# Decoupling the two spins with squares of Cholesky vectors: one N=O bond and two lone pairs of nitroxyl with its O–N–H angle at 75°

Nitroxyl (HNO, SMILES N=O), with its O–N–H angle set to 75°. It lies in the xy plane. Bond lengths in Å: N–O 1.20. We keep 8 electrons in 6 localized RHF/6-31G orbitals, and freeze the other 8. Filled in the mean field: 1 = σ(N–O), 2 = sp(O), 3 = πz(N–O), 4 = p(O). Empty: 5 = πz*(N–O), 6 = σ*(N–O). The exchange integrals (pq|pq) listed below are rounded up, to keep the repulsion positive.

H = Σ h_pq E_pq + ½ Σ (pq|rs) (E_pq E_rs − δ_qr E_ps), where E_pq = a†_p↑ a_q↑ + a†_p↓ a_q↓. It is defined by these rounded integrals, in millihartree, with h_pq = h_qp and (pq|rs) = (qp|rs) = (rs|pq). Any others are zero.
h11 = −5796, h22 = −5434, h33 = −4535, h44 = −5187, h55 = −4070, h66 = −4145, h12 = −388, h14 = −19, h16 = 755, h24 = −13, h26 = 88, h35 = 825, h46 = −9
(11|11) = 903, (11|22) = 573, (11|33) = 622, (11|44) = 659, (11|55) = 621, (11|66) = 792, (22|22) = 870, (22|33) = 564, (22|44) = 762, (22|55) = 525, (22|66) = 569, (33|33) = 564, (33|44) = 571, (33|55) = 565, (33|66) = 590, (44|44) = 822, (44|55) = 531, (44|66) = 616, (55|55) = 614, (55|66) = 619, (66|66) = 757
(12|12) = 23, (13|13) = 60, (14|14) = 50, (15|15) = 27, (16|16) = 204, (23|23) = 70, (24|24) = 133, (25|25) = 64, (26|26) = 52, (34|34) = 24, (35|35) = 192, (36|36) = 29, (45|45) = 19, (46|46) = 33, (56|56) = 40
(11|12) = 32, (11|16) = −45, (11|24) = 3, (11|26) = −80, (11|35) = −36, (11|46) = 4, (22|12) = −6, (22|14) = 6, (22|16) = −166, (22|24) = 8, (22|26) = 67, (22|35) = −212, (22|46) = −4, (33|12) = 21, (33|14) = 2, (33|16) = −45, (33|24) = 2, (33|26) = −32, (33|35) = −56, (33|46) = 1, (44|12) = 37, (44|14) = −3, (44|16) = −176, (44|24) = −7, (44|26) = −5, (44|35) = −182, (44|46) = 4, (55|12) = 9, (55|14) = 2, (55|16) = 11, (55|24) = 2, (55|26) = −40, (55|35) = 16, (55|46) = 2, (66|12) = 14, (66|14) = 1, (66|16) = −17, (66|24) = 2, (66|26) = −59, (66|35) = −13, (66|46) = 4
(12|16) = −33, (12|24) = 3, (12|26) = −23, (12|35) = −22, (13|15) = −4, (13|23) = 31, (13|25) = −34, (13|34) = −1, (13|36) = −6, (13|45) = 1, (13|56) = 43, (14|16) = 1, (14|24) = 48, (14|35) = 1, (14|46) = −37, (15|23) = −19, (15|25) = 11, (15|34) = 1, (15|36) = 27, (15|56) = 3, (16|26) = −21, (16|35) = 153, (23|25) = −65, (23|34) = −1, (23|36) = −15, (23|45) = 2, (23|56) = 15, (24|26) = −3, (24|35) = 2, (24|46) = −29, (25|34) = 1, (25|36) = 8, (25|45) = −2, (25|56) = −20, (26|35) = −29, (26|46) = −1, (34|45) = −20, (34|56) = −1, (36|56) = 1, (45|56) = 1

Proved bounds are rounded outwards, and the gaps between them come from the printed numbers. Means, estimates and other approximate numbers below are rounded one at a time, so a list of them can miss its exact total in the last digit, and one that shows as zero may just be small. The bounds and gains that are used to compare choices come from unrounded coefficients, so a proof with rounded ones can differ from them. Choices that are combined are tuned again together, so their gains do not simply add.

The aim is to bound the lowest energy E of 8 electrons from below. Every level has a state with four electrons of each spin. One spin then has 15 states, against 225 for both together. So the plan is to pay for the repulsion between opposite spins with squares, and to solve what is left for each spin exactly.

## A trial state

H is small enough to diagonalize numerically, so we use the ground state and its energy to choose a short trial state, allowing up to seven configurations and 26 determinants in all. For an upper bound, mix these configurations, where |22↑2↓0⟩ means a†_1↑ a†_1↓ a†_2↑ a†_2↓ a†_3↑ a†_4↑ a†_4↓ a†_5↓ acting on the vacuum, and so on:
φ1 = |222200⟩
φ2 = |220220⟩
φ3 = |↑2↑2↓↓⟩ − 2|↑2↓2↑↓⟩ + |↑2↓2↓↑⟩ + |↓2↑2↑↓⟩ − 2|↓2↑2↓↑⟩ + |↓2↓2↑↑⟩
φ4 = |022202⟩
φ5 = |2↑↑2↓↓⟩ − |2↑↓2↑↓⟩ − |2↓↑2↓↑⟩ + |2↓↓2↑↑⟩
φ6 = |020222⟩
φ7 = |22↑2↓0⟩ − |22↓2↑0⟩
The determinant |222200⟩ has the energy −2·5796 − 2·5434 − 2·4535 − 2·5187 + 903 + 870 + 564 + 822 + 4·573 + 4·622 + 4·659 + 4·564 + 4·762 + 4·571 − 2·23 − 2·60 − 2·50 − 2·70 − 2·133 − 2·24 = −24461. By the Slater–Condon rules, the lower triangle of ⟨φi|H + 24461|φj⟩ is
φ1: 0
φ2: 192, 748
φ3: 918, 660, 24348
φ4: 204, 0, 660, 2878
φ5: −132, −146, 1686, 0, 7198
φ6: 0, 204, 918, 192, 0, 3658
φ7: −4, 140, 348, 0, −30, 0, 1084
Take ψ = 100 φ1 − 21 φ2 − 3 φ3 − 6 φ4 + 2 φ5 + 2 φ6 + 4 φ7. Then ⟨ψ|H + 24461|ψ⟩ = −910784 and ⟨ψ|ψ⟩ = 10637, so E ≤ −24461 − 910784/10637 ≤ −24546.6.

## The repulsion between the spins

For one spin, let δn1 be the occupation of orbital 1 less its value in φ1, let T12 = a†_1 a_2 + a†_2 a_1, and so on, and let X_pq be δn_p for p = q and T_pq for p < q. Then
H = −10661 + H↑ + H↓ + C, with C = Σ (pq|rs) X_pq↑ X_rs↓.
Here H↑ has all the terms that act only on up electrons, along with the mean field of the down electrons in φ1, and likewise H↓. Eliminate δn6, since the δn add up to zero, and factorize C by Cholesky's method, each time taking the largest remaining diagonal element among the T that excite φ1. Stop at a limit of seven vectors. With the vectors rounded, and their weights lowered to keep the rest positive,
C = 202 L1↑ L1↓ + 77 L2↑ L2↓ + 61 L3↑ L3↓ + 47 L4↑ L4↓ + 32 L5↑ L5↓ + 27 L6↑ L6↓ + 18 L7↑ L7↓ + C′
L1 = T16 − 0.14 δn1 − 0.73 δn2 − 0.14 δn3 − 0.78 δn4 + 0.14 δn5 − 0.16 T12 − 0.1 T26 + 0.75 T35
L2 = T35 − 0.02 δn1 − 1.13 δn2 − 0.28 δn3 − 0.65 δn4 + 0.1 δn5 + 0.03 T12 + 0.01 T14 + 0.02 T16 + 0.03 T24 − 0.18 T26
L3 = T25 − 0.53 T13 + 0.17 T15 − 1.02 T23 + 0.02 T34 + 0.13 T36 − 0.03 T45 − 0.31 T56
L4 = T26 − 0.51 δn1 + 2.01 δn2 + 0.43 δn3 + 0.62 δn4 + 0.49 δn5 − 0.54 T12 − 0.01 T16 − 0.05 T24 − 0.02 T46
L5 = T46 − 0.01 δn1 − 0.19 δn2 − 0.08 δn3 + 0.02 δn4 − 0.05 δn5 − 0.02 T12 − 1.12 T14 − 0.88 T24
L6 = T36 − 0.06 T13 + 0.92 T15 − 0.25 T23 − 0.01 T34 + 0.01 T45 + 0.12 T56
L7 = T45 + 0.01 T23 − 0.01 T25 − 1.05 T34 + 0.02 T56
Exact elimination shows that the matrix of C′ is positive too, so C′ is a sum of more such terms.

## The plain squares

The square (L↑ + L↓)² shows that L↑ L↓ ≥ −½ L↑² − ½ L↓². Using this for every term cancels the repulsion within each spin too, and leaves each spin the one-electron operator
F = −7210 − 915.5 δn1 − 502 δn2 − 362.5 δn3 − 99.5 δn4 − 64 δn5 + 431.5 δn6 − 267.5 T12 − 8.5 T14 − 46.5 T16 + 0.5 T24 + 32.5 T26 − 83 T35 − 2.5 T46
Its lowest eigenvalue, rounded down and checked in exact arithmetic, gives Onsager's bound, E ≥ −10661 − 2·7235.2 = −25131.4, which is about 584.8 below the upper bound. In φ1, each T_ia from a filled to an empty orbital has ⟨T_ia²⟩ = 1, so these squares have the mean Σ (ia|ia) = 27 + 204 + 64 + 52 + 192 + 29 + 19 + 33 = 620.

## Squares that nearly vanish

Let A be the anti-Hermitian partner of L, with a†_i a_a − a†_a a_i in place of each such T_ia, and no other terms. Then L + A annihilates φ1. For any w > 0 and any y,
w |L↑ + y A↑ + L↓/4w|² = ½ L↑ L↓ + w |L↑ + y A↑|² + L↓²/16w,
where |B|² = B†B, and the same square with the spins exchanged pays for the other half. The plain square has w = ¼ and y = 0. With y near 1, a larger w lowers φ1 less, but lowers the state that L excites more. Suppose that L has the weight K, and that the state excited by its first T lies Δ above φ1 in F. If nothing else mattered, the best values would be w = √(Δ² + K²)/4K and y = Δ/√(Δ² + K²), and would raise the bound by K + Δ − √(Δ² + K²).

That estimate takes each vector alone, and ignores all other states and terms. The last column is what each really adds to those above it, with every w and y tuned (computed, not proved).

| vector | K | Δ | estimated w | estimated gain | computed gain |
| --- | --- | --- | --- | --- | --- |
| L1 | 202 | 1347 | 1.7 | 186.9 | 183.5 |
| L2 | 77 | 298.5 | 1.0 | 67.2 | 25.9 |
| L3 | 61 | 438 | 1.8 | 56.8 | 25.0 |
| L4 | 47 | 933.5 | 5.0 | 45.8 | 47.7 |
| L5 | 32 | 531 | 4.2 | 31.0 | 0.8 |
| L6 | 27 | 794 | 7.4 | 26.5 | 24.8 |
| L7 | 18 | 35.5 | 0.6 | 13.7 | 9.8 |

Treat L1, L2, L3, L4, L6 and L7, and keep the plain squares for the rest. Each spin is then left with the matrix F − Σ K (w |L + y A|² + L²/16w − ½ L²). Rounding can spoil the best w and y, so for a proof we tune them three times, with different safety margins, and keep the best rounded set.
Tuning gives (w, y) = (0.35, 0.96) for L1, (w, y) = (0.26, 0.73) for L2, (w, y) = (0.34, 1.21) for L3, (w, y) = (1.12, 1.04) for L4, (w, y) = (1.96, 1.02) for L6 and (w, y) = (0.31, −0.88) for L7. With one spin's occupations written in a row, the lowest diagonal elements of its matrix are then about
111100: −7040, 111010: −7076, 110110: −6987, 101110: −6868, 110101: −6617, 110011: −6757, 101011: −6694, 100111: −6759
Its lowest eigenvector has a weight of about 0.00 on the mean field, and its lowest eigenvalue is at least −7077. So E ≥ −10661 − 2·7077 = −24815.

The lower bound is at most 268.4 below the upper bound. Evaluating each nonnegative part in ψ shows where that slack lies.

| part | slack |
| --- | --- |
| the squares for L1 | 43.9 |
| the squares for L2 | 16.7 |
| the squares for L3 | 29.0 |
| the squares for L4 | 7.1 |
| the squares for L6 | 2.0 |
| the squares for L7 | 47.2 |
| the plain squares for the rest of C | 48.0 |
| each spin's matrix, above its lowest eigenvalue | 74.5 |

## Recentring

Each spin can now move away from the mean field without paying for the repulsion between the two spins' displacements. To make it pay, measure each X from a new centre x. Then
C = Σ (pq|rs) [(X↑ − x)_pq (X↓ − x)_rs + x_pq (X↑ + X↓ − x)_rs].
Treat the first term as before, with the same A, and give each spin its own linear term and half of the constant. The best centres are the means of the X in the lowest state, or mixture of states, that results.

In the present eigenvector, the largest means are about −1.00 for δn4, 1.00 for δn5 and 0.07 for T16. With every vector treated, and the centres tuned to suit, going back to the plain square would lose about 20.9 for L5 (computed, not proved). So treat L5 too. For that choice, a numerical search leads to the centres −0.01 for δn1, −0.01 for δn2, −0.1 for δn3, −0.19 for δn4, 0.29 for δn5, 0.02 for δn6, 0.01 for T12, 0.01 for T14, −0.04 for T16, 0.02 for T26, −0.11 for T35 and 0.01 for T46.
Tuning gives (w, y) = (0.45, 0.79) for L1, (w, y) = (0.35, 0.67) for L2, (w, y) = (0.58, 0.77) for L3, (w, y) = (0.94, 0.94) for L4, (w, y) = (0.48, 0.97) for L5, (w, y) = (1.56, 1.08) for L6 and (w, y) = (0.3, 0.52) for L7. With one spin's occupations written in a row, the lowest diagonal elements of its matrix are then about
111100: −7006, 111010: −7005, 110110: −6986, 101110: −6789, 111001: −6589, 110101: −6583, 110011: −6735, 100111: −6612
Its lowest eigenvector has a weight of about 0.99 on the mean field, and its lowest eigenvalue is at least −7009.3. So E ≥ −10661 − 2·7009.3 = −24679.6.

The lower bound is at most 133.0 below the upper bound. Evaluating each nonnegative part in ψ shows where that slack lies.

| part | slack |
| --- | --- |
| the squares for L1 | 28.2 |
| the squares for L2 | 10.3 |
| the squares for L3 | 23.7 |
| the squares for L4 | 8.0 |
| the squares for L5 | 8.6 |
| the squares for L6 | 2.3 |
| the squares for L7 | 11.3 |
| the plain squares for the rest of C | 28.4 |
| each spin's matrix, above its lowest eigenvalue | 12.3 |
| rounding of the total and of the rows above | −0.1 |

## Result

So −24679.6 ≤ E ≤ −24546.6 is proved for this Hamiltonian. The window is 133.0 millihartree wide, against the 85.6 by which the upper bound lies below the mean-field determinant. Diagonalizing in floating point gives E ≈ −24552.5, which isn't part of the proof.

# The same method for one N=O bond and two lone pairs of nitroxyl with its O–N–H angle at 180°

Nitroxyl (HNO, SMILES N=O), with its O–N–H angle set to 180°. It lies in the xy plane. Bond lengths in Å: N–O 1.20. We keep 8 electrons in 6 localized RHF/6-31G orbitals, and freeze the other 8. Filled in the mean field: 1 = σ(N–O), 2 = s(O), 3 = πz(N–O), 4 = p(O). Empty: 5 = πz*(N–O), 6 = σ*(N–O). The exchange integrals (pq|pq) listed below are rounded up, to keep the repulsion positive.

H = Σ h_pq E_pq + ½ Σ (pq|rs) (E_pq E_rs − δ_qr E_ps), where E_pq = a†_p↑ a_q↑ + a†_p↓ a_q↓. It is defined by these rounded integrals, in units of 5 millihartree, with h_pq = h_qp and (pq|rs) = (qp|rs) = (rs|pq). Any others are zero.
h11 = −1127, h22 = −1079, h33 = −897, h44 = −1024, h55 = −806, h66 = −854, h12 = −83, h16 = 144, h26 = 24, h35 = 163
(11|11) = 175, (11|22) = 111, (11|33) = 123, (11|44) = 128, (11|55) = 124, (11|66) = 162, (22|22) = 174, (22|33) = 114, (22|44) = 153, (22|55) = 105, (22|66) = 121, (33|33) = 113, (33|44) = 115, (33|55) = 113, (33|66) = 122, (44|44) = 165, (44|55) = 106, (44|66) = 131, (55|55) = 123, (55|66) = 126, (66|66) = 161
(12|12) = 5, (13|13) = 13, (14|14) = 10, (15|15) = 6, (16|16) = 42, (23|23) = 15, (24|24) = 28, (25|25) = 13, (26|26) = 12, (34|34) = 5, (35|35) = 39, (36|36) = 7, (45|45) = 4, (46|46) = 8, (56|56) = 9
(11|12) = 7, (11|16) = −4, (11|26) = −17, (11|35) = −4, (22|16) = −33, (22|26) = 13, (22|35) = −43, (33|12) = 5, (33|16) = −9, (33|26) = −7, (33|35) = −12, (44|12) = 8, (44|16) = −35, (44|26) = −2, (44|35) = −37, (55|12) = 2, (55|16) = 3, (55|26) = −8, (55|35) = 3, (66|12) = 5, (66|16) = −7, (66|26) = −13, (66|35) = −7
(12|16) = −7, (12|26) = −5, (12|35) = −5, (13|15) = 1, (13|23) = 6, (13|25) = −7, (13|36) = −1, (13|56) = 9, (14|24) = 9, (14|46) = −7, (15|23) = −3, (15|25) = 2, (15|36) = 6, (15|56) = 2, (16|26) = −3, (16|35) = 31, (23|25) = −13, (23|36) = −3, (23|56) = 3, (24|46) = −6, (25|36) = 2, (25|56) = −4, (26|35) = −5, (34|45) = −4

The aim is to bound the lowest energy E of 8 electrons from below. Every level has a state with four electrons of each spin. One spin then has 15 states, against 225 for both together.

## A trial state

H is small enough to diagonalize numerically, so we use the ground state and its energy to choose a short trial state, allowing up to seven configurations and 26 determinants in all. For an upper bound, mix these configurations, where |22↑2↓0⟩ means a†_1↑ a†_1↓ a†_2↑ a†_2↓ a†_3↑ a†_4↑ a†_4↓ a†_5↓ acting on the vacuum, and so on:
φ1 = |222200⟩
φ2 = |220220⟩
φ3 = |↑2↑2↓↓⟩ − 2|↑2↓2↑↓⟩ + |↑2↓2↓↑⟩ + |↓2↑2↑↓⟩ − 2|↓2↑2↓↑⟩ + |↓2↓2↑↑⟩
φ4 = |022202⟩
φ5 = |2↑↑2↓↓⟩ − |2↑↓2↑↓⟩ − |2↓↑2↓↑⟩ + |2↓↓2↑↑⟩
φ6 = |22↑2↓0⟩ − |22↓2↑0⟩
φ7 = |020222⟩
The determinant |222200⟩ has the energy −2·1127 − 2·1079 − 2·897 − 2·1024 + 175 + 174 + 113 + 165 + 4·111 + 4·123 + 4·128 + 4·114 + 4·153 + 4·115 − 2·5 − 2·13 − 2·10 − 2·15 − 2·28 − 2·5 = −4803. By the Slater–Condon rules, the lower triangle of ⟨φi|H + 4803|φj⟩ is
φ1: 0
φ2: 39, 144
φ3: 186, 132, 4878
φ4: 42, 0, 132, 582
φ5: −24, −26, 342, 0, 1464
φ6: −2, 28, 66, 0, 2, 212
φ7: 0, 42, 186, 39, 0, 0, 720
Take ψ = 200 φ1 − 45 φ2 − 6 φ3 − 13 φ4 + 4 φ5 + 8 φ6 + 5 φ7. Then ⟨ψ|H + 4803|ψ⟩ = −767724 and ⟨ψ|ψ⟩ = 42843, so E ≤ −4803 − 767724/42843 ≤ −4820.91.

## The repulsion between the spins

For one spin, let δn1 be the occupation of orbital 1 less its value in φ1, let T12 = a†_1 a_2 + a†_2 a_1, and so on, and let X_pq be δn_p for p = q and T_pq for p < q. Then
H = −2115 + H↑ + H↓ + C, with C = Σ (pq|rs) X_pq↑ X_rs↓.
Eliminate δn6, since the δn add up to zero, and factorize C by Cholesky's method, each time taking the largest remaining diagonal element among the T that excite φ1. Stop at a limit of seven vectors. With the vectors rounded, and their weights lowered to keep the rest positive,
C = 41.7 L1↑ L1↓ + 16 L2↑ L2↓ + 12.9 L3↑ L3↓ + 11.2 L4↑ L4↓ + 7.9 L5↑ L5↓ + 6.6 L6↑ L6↓ + 3.9 L7↑ L7↓ + C′
L1 = T16 + 0.07 δn1 − 0.62 δn2 − 0.05 δn3 − 0.67 δn4 + 0.24 δn5 − 0.17 T12 − 0.07 T26 + 0.74 T35
L2 = T35 + 0.05 δn1 − 1.04 δn2 − 0.21 δn3 − 0.58 δn4 + 0.16 δn5 + 0.02 T12 + 0.01 T16 − 0.18 T26
L3 = T25 − 0.54 T13 + 0.15 T15 − T23 + 0.15 T36 − 0.31 T56
L4 = T26 − 0.32 δn1 + 1.88 δn2 + 0.47 δn3 + 0.65 δn4 + 0.55 δn5 − 0.48 T12
L5 = T46 − 0.88 T14 − 0.75 T24
L6 = T36 + 0.01 T13 + 0.85 T15 − 0.16 T23 + 0.01 T25 + 0.09 T56
L7 = T45 − T34
Exact elimination shows that the matrix of C′ is positive too, so C′ is a sum of more such terms.

## The plain squares

The square (L↑ + L↓)² shows that L↑ L↓ ≥ −½ L↑² − ½ L↓². Using this for every term cancels the repulsion within each spin too, and leaves each spin the one-electron operator
F = −1409.5 − 178.5 δn1 − 98.5 δn2 − 63 δn3 − 12 δn4 − 7 δn5 + 98.5 δn6 − 53.5 T12 − 7 T16 + 8 T26 − 16.5 T35
Its lowest eigenvalue, rounded down and checked in exact arithmetic, gives Onsager's bound, E ≥ −2115 − 2·1414.65 = −4944.3, which is about 123.39 below the upper bound. In φ1, each T_ia from a filled to an empty orbital has ⟨T_ia²⟩ = 1, so these squares have the mean Σ (ia|ia) = 6 + 42 + 13 + 12 + 39 + 7 + 4 + 8 = 131.

## Squares that nearly vanish

The last column is what each really adds to those above it, with every w and y tuned (computed, not proved).

| vector | K | Δ | estimated w | estimated gain | computed gain |
| --- | --- | --- | --- | --- | --- |
| L1 | 41.7 | 277 | 1.7 | 38.58 | 36.38 |
| L2 | 16 | 56 | 0.9 | 13.76 | 4.84 |
| L3 | 12.9 | 91.5 | 1.8 | 12.00 | 2.07 |
| L4 | 11.2 | 197 | 4.4 | 10.88 | 11.71 |
| L5 | 7.9 | 110.5 | 3.5 | 7.62 | 0.03 |
| L6 | 6.6 | 161.5 | 6.1 | 6.47 | 6.05 |
| L7 | 3.9 | 5 | 0.4 | 2.56 | 2.20 |

Treat L1, L2, L3, L4, L6 and L7, and keep the plain squares for the rest.
Tuning gives (w, y) = (0.35, 0.96) for L1, (w, y) = (0.26, 0.7) for L2, (w, y) = (0.34, 1.19) for L3, (w, y) = (1.18, 1.06) for L4, (w, y) = (1.97, 1.01) for L6 and (w, y) = (0.33, −0.93) for L7. With one spin's occupations written in a row, the lowest diagonal elements of its matrix are then about
111100: −1374.0, 111010: −1382.8, 110110: −1367.2, 101110: −1336.4, 110101: −1297.8, 110011: −1327.3, 101011: −1312.4, 100111: −1335.7
Its lowest eigenvector has a weight of about 0.66 on the mean field, and its lowest eigenvalue is at least −1383.24. So E ≥ −2115 − 2·1383.24 = −4881.48.

The lower bound is at most 60.57 below the upper bound.

| part | slack |
| --- | --- |
| the squares for L1 | 8.73 |
| the squares for L2 | 3.33 |
| the squares for L3 | 6.09 |
| the squares for L4 | 1.64 |
| the squares for L6 | 0.47 |
| the squares for L7 | 11.05 |
| the plain squares for the rest of C | 10.78 |
| each spin's matrix, above its lowest eigenvalue | 18.46 |
| rounding of the total and of the rows above | 0.02 |

## Recentring

Each spin can now move away from the mean field without paying for the repulsion between the two spins' displacements. To make it pay, measure each X from a new centre x.

In the present eigenvector, the largest means are about −0.33 for δn3, 0.33 for δn5 and 0.76 for T35. With every vector treated, and the centres tuned to suit, going back to the plain square would lose about 4.54 for L5 (computed, not proved). So treat L5 too. For that choice, a numerical search leads to the centres −0.01 for δn1, −0.01 for δn2, −0.12 for δn3, −0.2 for δn4, 0.32 for δn5, 0.02 for δn6, 0.01 for T12, −0.05 for T16 and −0.13 for T35.
Tuning gives (w, y) = (0.43, 0.8) for L1, (w, y) = (0.32, 0.65) for L2, (w, y) = (0.5, 0.92) for L3, (w, y) = (0.97, 0.98) for L4, (w, y) = (0.44, 0.98) for L5, (w, y) = (1.57, 1.09) for L6 and (w, y) = (0.27, 0.42) for L7. With one spin's occupations written in a row, the lowest diagonal elements of its matrix are then about
111100: −1366.7, 111010: −1367.2, 110110: −1363.8, 101110: −1318.7, 111001: −1282.1, 110101: −1289.6, 110011: −1319.4, 100111: −1299.4
Its lowest eigenvector has a weight of about 0.98 on the mean field, and its lowest eigenvalue is at least −1367.32. So E ≥ −2115 − 2·1367.32 = −4849.64.

The lower bound is at most 28.73 below the upper bound.

| part | slack |
| --- | --- |
| the squares for L1 | 5.87 |
| the squares for L2 | 2.34 |
| the squares for L3 | 4.59 |
| the squares for L4 | 1.78 |
| the squares for L5 | 2.27 |
| the squares for L6 | 0.52 |
| the squares for L7 | 2.77 |
| the plain squares for the rest of C | 5.78 |
| each spin's matrix, above its lowest eigenvalue | 2.81 |

## Result

So −4849.64 ≤ E ≤ −4820.91 is proved for this Hamiltonian. The window is 28.73 wide (about 144 millihartree), against the 17.91 by which the upper bound lies below the mean-field determinant. Diagonalizing in floating point gives E ≈ −4822.07, which isn't part of the proof.